One electron on the bare nuclei of C₄H₃FO (SMILES Fc1ccoc1)

The 9 nuclei of C₄H₃FO are fixed by this idealized Z-matrix, in bohr and degrees:
F1
C2 F1 2.5
C3 C2 2.65 F1 126
C4 C3 2.6 C2 105 F1 180
O5 C4 2.6 C3 110.5 C2 0
C6 O5 2.55 C4 107 C3 0
H7 C3 2.05 C2 128 F1 0
H8 C4 2.05 C3 134 C2 180
H9 C6 2.05 C2 134.5 F1 0
One nonrelativistic electron in ℝ³ has H = −½Δ − Σ Zᵢ/rᵢ in atomic units. We enclose the deepest levels of this ion, C₄H₃FO⁴³⁺.

Bounds are rounded outwards (lower ones down, upper ones up). Percentages come from the printed numbers.

Near a nucleus Z, the other 8 attract by Φ + U₁ + U₂ + …, where the multipole Uₗ has the angular mean square (Mₗrˡ)²/(2l+1), so M₁ is the field. Its 1s level should be near e = −Z²/2 − Φ. Distances are shown rounded, but all sums use them unrounded.
F1: Φ = 6/2.5 + 6/4.59 + 6/6.60 + 8/6.61 + 6/4.54 + 1/5.40 + 1/8.60 + 1/5.53 ≈ 7.632, so e ≈ −48.132. The fields, 0.96 from C2, 0.29 from C6, 0.28 from C3, 0.18 from O5 and 4 more, combine to M₁ = 1.84; M₂ = 0.519 and M₃ = 0.171.
C2: Φ = 9/2.5 + 6/2.65 + 6/4.17 + 8/4.20 + 6/2.60 + 1/4.23 + 1/6.20 + 1/4.29 ≈ 12.148, so e ≈ −30.148. The fields, 1.4 from F1, 0.89 from C6, 0.85 from C3, 0.45 from O5 and 4 more, combine to M₁ = 0.397; M₂ = 0.850 and M₃ = 0.356.
C3: Φ = 9/4.59 + 6/2.65 + 6/2.6 + 8/4.27 + 6/4.26 + 1/2.05 + 1/4.29 + 1/6.29 ≈ 10.695, so e ≈ −28.695. The fields, 0.89 from C4, 0.85 from C2, 0.44 from O5, 0.43 from F1 and 4 more, combine to M₁ = 1.71; M₂ = 0.535 and M₃ = 0.237.
C4: Φ = 9/6.60 + 6/4.17 + 6/2.6 + 8/2.6 + 6/4.14 + 1/4.17 + 1/2.05 + 1/6.04 ≈ 10.532, so e ≈ −28.532. The fields, 1.2 from O5, 0.89 from C3, 0.35 from C6, 0.35 from C2 and 4 more, combine to M₁ = 1.84; M₂ = 0.567 and M₃ = 0.278.
O5: Φ = 9/6.61 + 6/4.20 + 6/4.27 + 6/2.6 + 6/2.55 + 1/6.25 + 1/3.94 + 1/3.92 ≈ 9.525, so e ≈ −41.525. The fields, 0.92 from C6, 0.89 from C4, 0.34 from C2, 0.33 from C3 and 4 more, combine to M₁ = 1.94; M₂ = 0.472 and M₃ = 0.226.
C6: Φ = 9/4.54 + 6/2.60 + 6/4.26 + 6/4.14 + 8/2.55 + 1/6.25 + 1/6.02 + 1/2.05 ≈ 11.100, so e ≈ −29.100. The fields, 1.2 from O5, 0.89 from C2, 0.44 from F1, 0.35 from C4 and 4 more, combine to M₁ = 1.76; M₂ = 0.615 and M₃ = 0.297.

Cutting space into disjoint balls and their exterior, with Neumann conditions, lowers every level. For a nucleus alone in a ball of radius d, the slopes of hydrogen's regular s and p solutions at Zd give floors, in units of Z²: F (d = 1.1) has its first two levels above −0.501×81 and −0.142×81; O (d = 0.7) has its first two levels above −0.503×64 and −0.181×64; C (d = 0.8) has its first two levels above −0.509×36 and −0.193×36; H (d = 0.6) has no level under −2.557. In C2's ball the others attract by at most Σ Z/(distance − 0.8) ≈ 9/1.7 + 6/1.85 + 6/3.37 + 8/3.40 + 6/1.80 + 1/3.43 + 1/5.40 + 1/3.49, which rounds up to 16.8. The exterior's potential is harmonic, so it is lowest on some ball's surface. For each ball, here are that attraction, the floors under its first two levels, and the floor under the potential on its surface.
ball | others | first | second | surface
F1 | 10.9 | −51.5 | −22.5 | −19.1
C2 | 16.8 | −35.2 | −23.8 | −24.3
C3 | 14.3 | −32.7 | −21.3 | −21.8
C4 | 14.2 | −32.6 | −21.2 | −21.7
O5 | 12.2 | −44.4 | −23.8 | −23.7
C6 | 15.1 | −33.5 | −22.1 | −22.6
H9 (the worst H) | 12.5 | −15.1 | – | −14.2
So at most 6 levels lie under ρ = −24.3, set by C2's surface, and the ground energy is at least −51.5, against −968 for the united atom.

With that count, Temple's lower bound lies about σ²/(−24.3 − e) under the energy of a trial function with variance σ². A plain 1s has σ² ≈ M₁²/Z² + 9M₂²/2Z⁴ + 45M₃²/Z⁶. The factor 1 + Σ Uₗ(1/(lZ²) + r/((l+1)Z)), over l ≤ L, cancels those multipoles and gains about 9M₁²/4Z⁴ + 15M₂²/2Z⁶ + 525M₃²/8Z⁸.
F1: σ² ≈ 1.84²/81 + 0.519²/1458 + 0.171²/11810 ≈ 0.042, and with every remainder bounded it is at most 0.043, costing 0.043/23.8 = 0.0018. Polarizing gains 0.0012 + 3.8×10⁻⁶ + 4.5×10⁻⁸, and leaves σ² ≤ 0.00026, 1.4×10⁻⁵, 1.1×10⁻⁵ for L = 1, 2, 3.
C2: σ² ≈ 0.397²/36 + 0.850²/288 + 0.356²/1037 ≈ 0.0070, and with every remainder bounded it is at most 0.0072, costing 0.0072/5.85 = 0.0012. Polarizing gains 0.00027 + 0.00012 + 5.0×10⁻⁶, and leaves σ² ≤ 0.0028, 0.00016, 1.9×10⁻⁵ for L = 1, 2, 3.
C3: σ² ≈ 1.71²/36 + 0.535²/288 + 0.237²/1037 ≈ 0.082, and with every remainder bounded it is at most 0.083, costing 0.083/4.40 = 0.019. Polarizing gains 0.0051 + 4.6×10⁻⁵ + 2.2×10⁻⁶, and leaves σ² ≤ 0.0016, 0.00030, 0.00023 for L = 1, 2, 3.
C4: σ² ≈ 1.84²/36 + 0.567²/288 + 0.278²/1037 ≈ 0.095, and with every remainder bounded it is at most 0.096, costing 0.096/4.23 = 0.023. Polarizing gains 0.0059 + 5.2×10⁻⁵ + 3.0×10⁻⁶, and leaves σ² ≤ 0.0019, 0.00040, 0.00031 for L = 1, 2, 3.
O5: σ² ≈ 1.94²/64 + 0.472²/910 + 0.226²/5825 ≈ 0.059, and with every remainder bounded it is at most 0.060, costing 0.060/17.2 = 0.0035. Polarizing gains 0.0021 + 6.4×10⁻⁶ + 2.0×10⁻⁷, and leaves σ² ≤ 0.00034, 4.4×10⁻⁵, 3.3×10⁻⁵ for L = 1, 2, 3.
C6: σ² ≈ 1.76²/36 + 0.615²/288 + 0.297²/1037 ≈ 0.087, and with every remainder bounded it is at most 0.088, costing 0.088/4.80 = 0.018. Polarizing gains 0.0054 + 6.1×10⁻⁵ + 3.4×10⁻⁶, and leaves σ² ≤ 0.0020, 0.00038, 0.00027 for L = 1, 2, 3.

Lehmann's method treats the 6 functions together: if (H−λ)(H−ρ) is negative on the span of m of them, m levels lie between λ and ρ. Terms between sites are bounded by Cauchy–Schwarz. This and Ritz's upper bounds take 0.8 s of interval arithmetic. The table has each level's enclosure without polarization, its widths before rounding as L grows, and the best enclosure.
level | near | L=0 | widths at L=1, 2, 3 | best | width/Φ
1 | F1 | [−48.1337, −48.1318] | 1×10⁻⁵, 5×10⁻⁷, 4×10⁻⁷ | [−48.1329993, −48.1329988] | 7×10⁻⁶%
2 | O5 | [−41.5281, −41.5246] | 2×10⁻⁵, 2×10⁻⁶, 2×10⁻⁶ | [−41.526704, −41.526702] | 2×10⁻⁵%
3 | C2 | [−30.1491, −30.1478] | 0.0005, 3×10⁻⁵, 5×10⁻⁶ | [−30.148255, −30.148249] | 5×10⁻⁵%
4 | C6 | [−29.119, −29.100] | 0.0004, 7×10⁻⁵, 5×10⁻⁵ | [−29.10591, −29.10585] | 0.0005%
5 | C3 | [−28.715, −28.695] | 0.0004, 7×10⁻⁵, 6×10⁻⁵ | [−28.70050, −28.70044] | 0.0006%
6 | C4 | [−28.555, −28.531] | 0.0004, 0.0001, 7×10⁻⁵ | [−28.53785, −28.53777] | 0.0008%

The C levels spread over at least 1.61, from C2 up to C4. To more digits C4's e is in [−28.5318293, −28.5318292], so level 6 lies between 0.00594 and 0.00603 below it. The balls' −51.5 was 7.0% too low.